Magnetization curves of an Ising model on the triangular lattice, with J₁, J₂, J₃ and J₅

The infinite triangular lattice consists of the integer points (x, y), with metric R² = x² + xy + y². Each site has a spin σ = ±1, and H = Σ J σᵢσⱼ, counting each pair once, with couplings labelled by symmetry class.

class | R² | example | pairs per site
1 | 1 | (0,0) to (1,0) | 3
2 | 3 | (0,0) to (1,1) | 3
3 | 4 | (0,0) to (2,0) | 3
5 | 9 | (0,0) to (3,0) | 3

Bound the least energy per site E₀ at each magnetization M from 0 to 1, for (J₁, J₂, J₃, J₅) = (10, −4, 3, 1), (8, 1, −1, −1), (5, 2, −1, 1) and (4, 1, 2, −1).

With spatial averages M = ⟨σ⟩ and C = ⟨σᵢσⱼ⟩, the energy per site is E = 3J₁C₁ + 3J₂C₂ + 3J₃C₃ + 3J₅C₅. An inequality that holds in every state of a small cluster can be averaged over all the cluster's symmetry images. That makes it a linear constraint on these moments in any configuration, periodic or not. Below, a, b, c, … are the values on a cluster's sites, in order, and brackets give the classes of their pairs. Coexisting domains of two structures attain the chord between their points (M, E). Kanamori's method proves a chord to be E₀ by writing E minus the chord as a sum of nonnegative terms.

For (10, −4, 3, 1), E = 30C₁ − 12C₂ + 9C₃ + 3C₅. A search of periodic cells suggests these structures, with moments (M, C₁, C₂, C₃, C₅):
I: σ = +1 only where x − y ≡ 0 mod 3 (3-site √3×√3 cell); (−1/3, −1/3, 1, −1/3, 1); E = −22
II: σ = −1 only where x − y ≡ 0 mod 3 (3-site √3×√3 cell); (1/3, −1/3, 1, −1/3, 1); E = −22
III: σ = +1 everywhere; (1, 1, 1, 1, 1); E = 30

On the triangle a (0,0), b (3,0), c (1,1) [ac, bc in class 2; ab in 5], ⟨(a+b−c)²⟩ = 3 − 4C₂ + 2C₅ ≥ 1, as the sum is odd, so L₁ = 1 − 2C₂ + C₅ ≥ 0.
On the equilateral triangle a (0,0), b (2,0), c (0,2) [all pairs in class 3], (a+b+c)² ≥ 1 gives L₂ = 1 + 3C₃ ≥ 0.
On (0,0), (1,0), (0,1) [all pairs in class 1], (a+b+c)² ≥ 1 gives L₃ = 1 + 3C₁ ≥ 0.
Chord I–II is exact, as E + 22 = 3L₁ + 3L₂ + 10L₃ + 6(1 − C₂) ≥ 0.
On (0,0), (2,0) [in class 3], L₄ = ⟨(1−a)(1−b)⟩ = 1 − 2M + C₃ ≥ 0.
On (0,0), (1,0) [in class 1], L₅ = ⟨(1−a)(1−b)⟩ = 1 − 2M + C₁ ≥ 0.
Chord II–III is exact, as E − (78M − 48) = 3L₁ + 9L₄ + 30L₅ + 6(1 − C₂) ≥ 0.

So in a field, with energy E − hM, M = 1/3 for 0 < h < 78 and M = 1 for h > 78. A linear program at fixed M also bounds E₀, starting from the range that the one-site moment leaves each term alone (Fréchet's inequalities). The table gives its bound at the M of II as larger clusters are admitted, and the gap there, relative to the 76/3 by which II beats a random arrangement with the same M, which has E = 10/3.

M | 1/3 | gap
each term alone (Fréchet) | −26 | 16%
plus L on ≤ 3 sites | −22 | 0

For (8, 1, −1, −1), E = 24C₁ + 3C₂ − 3C₃ − 3C₅. The candidates are:
IV: σ = −1 only where y ≡ 0 mod 2 (2-site cell); (0, −1/3, −1/3, 1, −1/3); E = −11
II: M = 1/3, E = −7
V: σ = −1 only at (0,0), with periods (2,0), (0,2) (4-site 2×2 cell); (1/2, 0, 0, 1, 0); E = −3
III: M = 1, E = 21

On (0,0), (1,0), (3,0) [ab in 1; bc in 3; ac in 5], (a+b−c)² ≥ 1 gives L₆ = 1 + C₁ − C₃ − C₅ ≥ 0.
On the rhombus a (0,0), b (1,0), c (0,1), d (1,1) [ab, ac, bc, bd, cd in 1; ad in 2], ⟨(a+b+c+d−1)²⟩ = 5 − 8M + 10C₁ + 2C₂ ≥ 1, so L₇ = 2 − 4M + 5C₁ + C₂ ≥ 0.
Chord IV–II is exact, as E − (12M − 11) = 2L₃ + 3L₆ + 3L₇ ≥ 0.
Chord II–V is exact, as E − (24M − 15) = 6L₅ + 3L₆ + 3L₇ ≥ 0.
On (0,0), (1,1) [in class 2], L₈ = ⟨(1−a)(1−b)⟩ = 1 − 2M + C₂ ≥ 0.
Chord V–III is exact, as E − (48M − 27) = 21L₅ + 3L₆ + 3L₈ ≥ 0.
So M = 0 for 0 < h < 12, M = 1/3 for 12 < h < 24, M = 1/2 for 24 < h < 48 and M = 1 for h > 48. At M = 0 the linear program's bound, with Fréchet's inequalities always kept, drops from −11 to −137/11 without L₃, −15 without L₆ and −13 without L₇. No other single L matters there.

For (5, 2, −1, 1), E = 15C₁ + 6C₂ − 3C₃ + 3C₅. The candidates are:
IV: M = 0, E = −11
V: M = 1/2, E = −3
III: M = 1, E = 21

On the sites of L₆, (a−b+c)² ≥ 1 gives L₉ = 1 − C₁ − C₃ + C₅ ≥ 0.
On the centred triangle a (1,−1), b (−1,0), c (0,0), d (0,1) [ac, bc, cd in 1; ab, ad, bd in 2], ⟨(a+b+c+d−1)²⟩ = 5 − 8M + 6C₁ + 6C₂ ≥ 1, so L₁₀ = 2 − 4M + 3C₁ + 3C₂ ≥ 0.
Chord IV–V is exact, as E − (16M − 11) = 3L₇ + 3L₉ + L₁₀ ≥ 0.
Chord V–III is exact, as E − (48M − 27) = 18L₅ + 6L₈ + 3L₉ ≥ 0.
So M = 0 for 0 < h < 16, M = 1/2 for 16 < h < 48 and M = 1 for h > 48. At M = 0 the linear program's bound drops from −11 to −13 without L₉ and −63/5 without L₁₀. No other single L matters there.

For (4, 1, 2, −1), E = 12C₁ + 3C₂ + 6C₃ − 3C₅. The candidates are:
VI: σ = +1 only at (0,0), (2,0), (0,1), (1,2), with periods (3,0), (0,3) (9-site 3×3 cell); (−1/9, −1/3, 5/9, −1/3, 1); E = −22/3
VII: σ = −1 only at (0,0), (2,0), (0,1), (1,2), with periods (3,0), (0,3) (9-site 3×3 cell); (1/9, −1/3, 5/9, −1/3, 1); E = −22/3
II: M = 1/3, E = −6
VIII: σ = −1 only at (0,0), (1,1), with periods (3,0), (0,3) (9-site 3×3 cell); (5/9, 1/9, 5/9, 1/9, 1); E = 2/3
IX: σ = −1 only at (0,0), with periods (3,0), (0,3) (9-site 3×3 cell); (7/9, 5/9, 5/9, 5/9, 1); E = 26/3
III: M = 1, E = 18

On a (1,−1), b (2,−1), c (0,0), d (1,0), e (2,0), f (0,1), g (1,1), k (2,1), l (0,2), m (1,2), add these lines, whose means follow the arrows:
  3(ab + ac + km + lm) + 2(bd + be + cd + cf + de + df + dg + eg + ek + fg + fl + gk + gl) + ad + gm → 40C₁
  2(bc + bg + cg + dk + dl + ef + kl) + ae + af + em + fm → 18C₂
  2(bf + bk + ce + cl + el + fk) + ag + dm → 14C₃
  −8am → −8C₅
  2(bl + ck) − (ak + al + bm + cm) → 0, in a further class 4, with R² = 7
Over 2¹⁰ states the least sum is −16, so L₁₁ = 8 + 20C₁ + 9C₂ + 7C₃ − 4C₅ ≥ 0.
Chord VI–VII is exact, as E + 22/3 = (11/9)L₂ + (16/9)L₃ + (1/3)L₁₁ + (5/3)(1 − C₅) ≥ 0.
On a (0,0), b (1,0), c (2,0), d (0,1), e (1,1), f (0,2) [ab, ad, bc, bd, be, ce, de, df, ef in 1; ae, bf, cd in 2; ac, af, cf in 3], ⟨(a+b+c+d+e+f−1)²⟩ = 7 − 12M + 18C₁ + 6C₂ + 6C₃ ≥ 1, so L₁₂ = 1 − 2M + 3C₁ + C₂ + C₃ ≥ 0.
Chord VII–II is exact, as E − (6M − 8) = L₂ + L₃ + 3L₁₂ + 3(1 − C₅) ≥ 0.
On the sites of L₁₂, ⟨(a+b+c+d+e+f−3)²⟩ = 15 − 36M + 18C₁ + 6C₂ + 6C₃ ≥ 1, so L₁₃ = 7 − 18M + 9C₁ + 3C₂ + 3C₃ ≥ 0.
Chord II–VIII is exact, as E − (30M − 16) = 3L₄ + 3L₅ + L₁₃ + 3(1 − C₅) ≥ 0.
On the sites of L₁₁, add:
  −6(a + m) − 12(b + c + d + e + f + g + k + l) → −108M
  3(ab + ac + ad + gm + km + lm) + 2(bd + be + cd + cf + de + df + dg + eg + ek + fg + fl + gk + gl) → 44C₁
  2(bc + bg + cg + dk + dl + ef + kl) + ae + af + em + fm → 18C₂
  2(bf + bk + ce + cl + el + fk) − (ag + dm) → 10C₃
  −6am → −6C₅
  2(bl + ck) − (ak + al + bm + cm) → 0, in class 4
Over 2¹⁰ states the least sum is −50, so L₁₄ = 25 − 54M + 22C₁ + 9C₂ + 5C₃ − 3C₅ ≥ 0.
Chord VIII–IX is exact, as E − (36M − 58/3) = (13/3)L₄ + (14/3)L₅ + (1/3)L₁₄ + 2(1 − C₅) ≥ 0.
Chord IX–III is exact, as E − (42M − 24) = 6L₄ + 12L₅ + 3L₈ + 3(1 − C₅) ≥ 0.
So M = 1/9 for 0 < h < 6, M = 1/3 for 6 < h < 30, M = 5/9 for 30 < h < 36, M = 7/9 for 36 < h < 42 and M = 1 for h > 42.

The searches whose results were kept took 0.4 s, with candidate clusters and inequalities already listed.